Bounds on the charge gap of 1,6-diphenylhexatriene in the Hubbard model

The molecule is C₁₈H₁₆, with the SMILES C(=CC=Cc1ccccc1)C=Cc1ccccc1. Its 18 carbons, numbered in that order, have one π orbital each, and the 19 bonds are 1–2–…–10, 11–12–…–18, 1–11, 5–10 and 13–18. The Hamiltonian is H = −t Σ hᵢⱼ + U Σ nᵢ↑nᵢ↓, where hᵢⱼ = Σσ (c†ᵢσ cⱼσ + h.c.) hops along a bond. Here t = 1 and U = 1.5, so energies are in units of t.

E(N) is the lowest energy of this finite lattice model with N π electrons and any spin. We bound Δ = E(19) + E(17) − 2E(18), the model's ionization energy less its electron affinity.

Bounds are rounded outwards (lower ones down, upper ones up). Differences and percentages come from the printed numbers.

The Hückel levels are ±2.1701, ±2.1439, ±1.7840, ±1.4812, ±1.2183, ±1 (twice), ±0.8584 and ±0.3111, so 18 free electrons close a shell below a gap of 0.6222. The graph is bipartite, so particle–hole symmetry gives E(19) = E(17) + 1.5.

energy | N = 17 | N = 18 | N = 19 | second difference
free electrons | −23.6229 | −23.9340 | −23.6229 | 0.6222
least interaction energy | 0 | 0 | 1.5 | 1.5
best determinant found (upper bounds) | −17.634 | −17.184 | −16.134 | 0.600
matrix-product state (upper bounds) | −18.272 | −17.885 | −16.772 | 0.726

To prove Δ > 0, lower bounds on E(17) and E(19) must add up to more than 2×(−17.885) = −35.770. For each N we minimize ⟨H⟩ over moments for which ⟨A†B⟩ is a positive semidefinite matrix and ⟨A†(Σnᵢ − N)⟩ = 0, averaging over the eight permutations of the atoms that preserve H, and verify the dual solution in interval arithmetic. For N = 17 and 19 every multiplet has a member with total Sᶻ = ½, so that is fixed too. Rung 0 draws A and B from 1, cᵢσ, nᵢ, nᵢ↑nᵢ↓, cᵢ↑cᵢ↓ and the spins Sᵢ, and each later rung adds a family, all together with adjoints, spin-rotated images and i ↔ j.

rung | added | most moments | seconds | E(17) ≥ | E(18) ≥ | E(19) ≥ | Δ ≥ | Δ ≤
0 | – | 670 | 1.7 | −23.623 | −23.935 | −22.123 | −9.976 | 12.826
1 | nᵢ↓cᵢ↑ on the 18 atoms | 964 | 2.5 | −18.832 | −18.379 | −17.332 | −0.394 | 1.714
2 | Sᶻᵢcⱼ↑ + S⁻ᵢcⱼ↓ on the 19 bonds | 2010 | 13 | −18.547 | −18.120 | −17.047 | 0.176 | 1.196
3 | Sᶻᵢcₖ↑ + S⁻ᵢcₖ↓ on the 22 pairs i, k two bonds apart | 3956 | 67 | −18.456 | −18.036 | −16.956 | 0.358 | 1.028

Rung 2 is the first to prove Δ > 0. By the last, 18 electrons are favoured over both 17 and 19 for every chemical potential between −17.885 + 18.456 = 0.571 and −16.956 + 17.885 = 0.929. The last brackets on the three energies are 0.184, 0.151 and 0.184 wide, which makes that on Δ 0.670 wide, or 92% of the trial states' |Δ|.

Rung 2 gives these bounds when it is told less about the sector.

rung 2 with | E(17) ≥ | E(18) ≥ | E(19) ≥ | Δ ≥ | Δ ≤
no condition on Sᶻ | −18.602 | −18.120 | −17.102 | 0.066 | 1.196
only ⟨Σnᵢ⟩ = N | −18.602 | −18.120 | −17.102 | 0.066 | 1.196

These are some of the last rung's uncertified moments, with the symmetry-averaged trial states' in brackets.

moment | N = 17 | N = 18 | N = 19
⟨n₁⟩ | 0.900 (0.888) | 1.000 (1.000) | 1.100 (1.112)
⟨n₃⟩ | 0.928 (0.926) | 1.000 (1.000) | 1.072 (1.074)
⟨n₄⟩ | 0.879 (0.863) | 1.000 (1.000) | 1.121 (1.137)
⟨n₅⟩ | 0.970 (0.975) | 1.000 (1.000) | 1.030 (1.025)
⟨n₆⟩ | 0.956 (0.959) | 1.000 (1.000) | 1.044 (1.041)
⟨n₇⟩ | 0.980 (0.987) | 1.000 (1.000) | 1.020 (1.013)
⟨n₈⟩ | 0.950 (0.955) | 1.000 (1.000) | 1.050 (1.045)
Σ⟨nᵢ↑nᵢ↓⟩ | 2.915 (3.132) | 3.386 (3.556) | 3.915 (4.132)

For other values of U rung 2 gives:

U | E(17) | E(18) | E(19) | Δ ≥ | trial Δ | Δ ≤
1 | [−20.052, −19.911] | [−19.868, −19.744] | [−19.052, −18.911] | 0.384 | 0.666 | 0.914
2 | [−17.210, −16.779] | [−16.549, −16.189] | [−15.210, −14.779] | −0.042 | 0.820 | 1.540
4 | [−13.334, −12.221] | [−11.858, −11.034] | [−9.334, −8.221] | −0.600 | 1.626 | 3.274
8 | [−9.506, −7.867] | [−7.142, −6.217] | [−1.506, 0.133] | 1.422 | 4.700 | 6.550
16 | [−6.665, −5.117] | [−3.813, −3.227] | [9.335, 10.883] | 9.124 | 12.220 | 13.392